Bounds on the pair-binding energy of an 11-site piece of the triangular lattice in the attractive Hubbard model

The sites, with one orbital each, lie on a triangular grid:

 1   2
   3   4   5   6
         7   8   9
      10      11

The 17 nearest-neighbour bonds are 1–2–3–4–5–6, 7–8–9, 1–3, 2–4, 4–7, 5–7, 5–8, 6–8, 6–9, 7–10, 8–11 and 9–11. The Hamiltonian is H = −t Σ hᵢⱼ + U Σ nᵢ↑nᵢ↓, where hᵢⱼ = Σσ (c†ᵢσ cⱼσ + h.c.) hops along a bond. Here t = 1 and U = −3, so energies are in units of t.

E(N) is the lowest energy of this finite lattice model with N electrons and any spin. We bound Δ = E(12) + E(10) − 2E(11).

Bounds are rounded outwards (lower ones down, upper ones up). Differences and percentages come from the printed numbers.

The one-electron levels are −3.518, −2.569, −1.478, −0.479, 0, 0.487, 1, 1.205, 1.318, 1.866 and 2.168, so 11 free electrons leave an open shell, with one in the orbital at 0.487. Site by site, the frontier orbital is (0.50, −0.12, −0.12, −0.32, 0.23, −0.31, 0.17, 0.35, −0.43, −0.34, 0.17) at 0.487.

energy | N = 10 | N = 11 | N = 12 | second difference
free electrons | −16.088 | −15.601 | −15.114 | 0.000
least interaction energy | −15 | −15 | −18 | −3
best determinant found (upper bounds) | −23.949 | −24.831 | −26.198 | −0.485
Lanczos vector (upper bounds) | −24.930 | −25.657 | −27.195 | −0.811

The Lanczos vectors have spins 0, 1/2 and 0. To prove Δ < 0, a lower bound on E(11) must exceed the mean of its neighbours' upper bounds, −26.0625. For each N we minimize ⟨H⟩ over moments for which ⟨A†B⟩ is a positive semidefinite matrix and ⟨A†(Σnᵢ − N)⟩ = 0, averaging over the symmetry (2↔3), and verify the dual solution in interval arithmetic. For N = 11 every multiplet has a member with total Sᶻ = ½, so that is fixed too. Rung 0 draws A and B from 1, cᵢσ, nᵢ, nᵢ↑nᵢ↓, cᵢ↑cᵢ↓ and the spins Sᵢ, and each later rung adds a family, all together with adjoints, spin-rotated images and i ↔ j.

rung | added | most moments | seconds | E(10) ≥ | E(11) ≥ | E(12) ≥ | Δ ≥ | Δ ≤
0 | – | 625 | 0.4 | −31.088 | −30.601 | −33.115 | −12.889 | 9.077
1 | nᵢ↓cᵢ↑ on the 11 sites | 899 | 0.7 | −25.741 | −26.579 | −28.125 | −2.552 | 1.033
2 | c†ⱼ↓cᵢ↑cᵢ↓ on the 17 bonds | 2517 | 10 | −25.618 | −26.380 | −27.904 | −2.208 | 0.635

No rung decides the sign of Δ, which the trial states put at −0.811. The last brackets on the three energies are 0.688, 0.723 and 0.709 wide, which makes that on Δ 2.843 wide, or 351% of the trial states' |Δ|.

Rung 2 gives these bounds when it is told less about the sector. With only the mean number fixed, it admits an equal mixture of 10 and 12 electrons, so no list of operators could prove Δ < 0.

rung 2 with | E(10) ≥ | E(11) ≥ | E(12) ≥ | Δ ≥ | Δ ≤
no condition on Sᶻ | −25.618 | −26.844 | −27.904 | −2.208 | 1.563
only ⟨Σnᵢ⟩ = N | −25.618 | −26.844 | −27.904 | −2.208 | 1.563

These are some of the last rung's uncertified moments, with the symmetry-averaged trial states' in brackets.

moment | N = 10 | N = 11 | N = 12
⟨n₁⟩ | 0.950 (0.804) | 1.176 (1.341) | 1.391 (1.627)
⟨n₂⟩ | 0.678 (0.619) | 0.699 (0.577) | 0.768 (0.655)
⟨n₄⟩ | 0.955 (0.944) | 1.068 (1.171) | 1.123 (1.164)
⟨n₅⟩ | 0.831 (0.756) | 0.883 (0.773) | 0.916 (0.864)
⟨n₆⟩ | 1.037 (1.271) | 1.150 (1.316) | 1.265 (1.398)
⟨n₇⟩ | 0.864 (0.804) | 0.915 (0.822) | 0.953 (0.917)
⟨n₈⟩ | 0.652 (0.561) | 0.707 (0.641) | 0.757 (0.695)
Σ⟨nᵢ↑nᵢ↓⟩ | 3.686 (3.431) | 4.061 (3.779) | 4.785 (4.536)

Around other electron numbers, rung 2 gives:

N | E(N) ≥ | E(N) ≤ | Δ ≥ | trial Δ | Δ ≤
7 | −20.380 | −19.846 | – | – | –
8 | −22.609 | −22.026 | −0.030 | 1.188 | 2.354
9 | −23.702 | −23.018 | −2.191 | −0.920 | 0.448
10 | −25.618 | −24.930 | −0.222 | 1.185 | 2.561
11 | −26.380 | −25.657 | −2.208 | −0.811 | 0.635
12 | −27.904 | −27.195 | −0.417 | 1.282 | 2.700
13 | −28.427 | −27.451 | −2.632 | −1.120 | 0.832
14 | −29.630 | −28.827 | −0.773 | 1.142 | 2.748
15 | −30.000 | −29.061 | – | – | –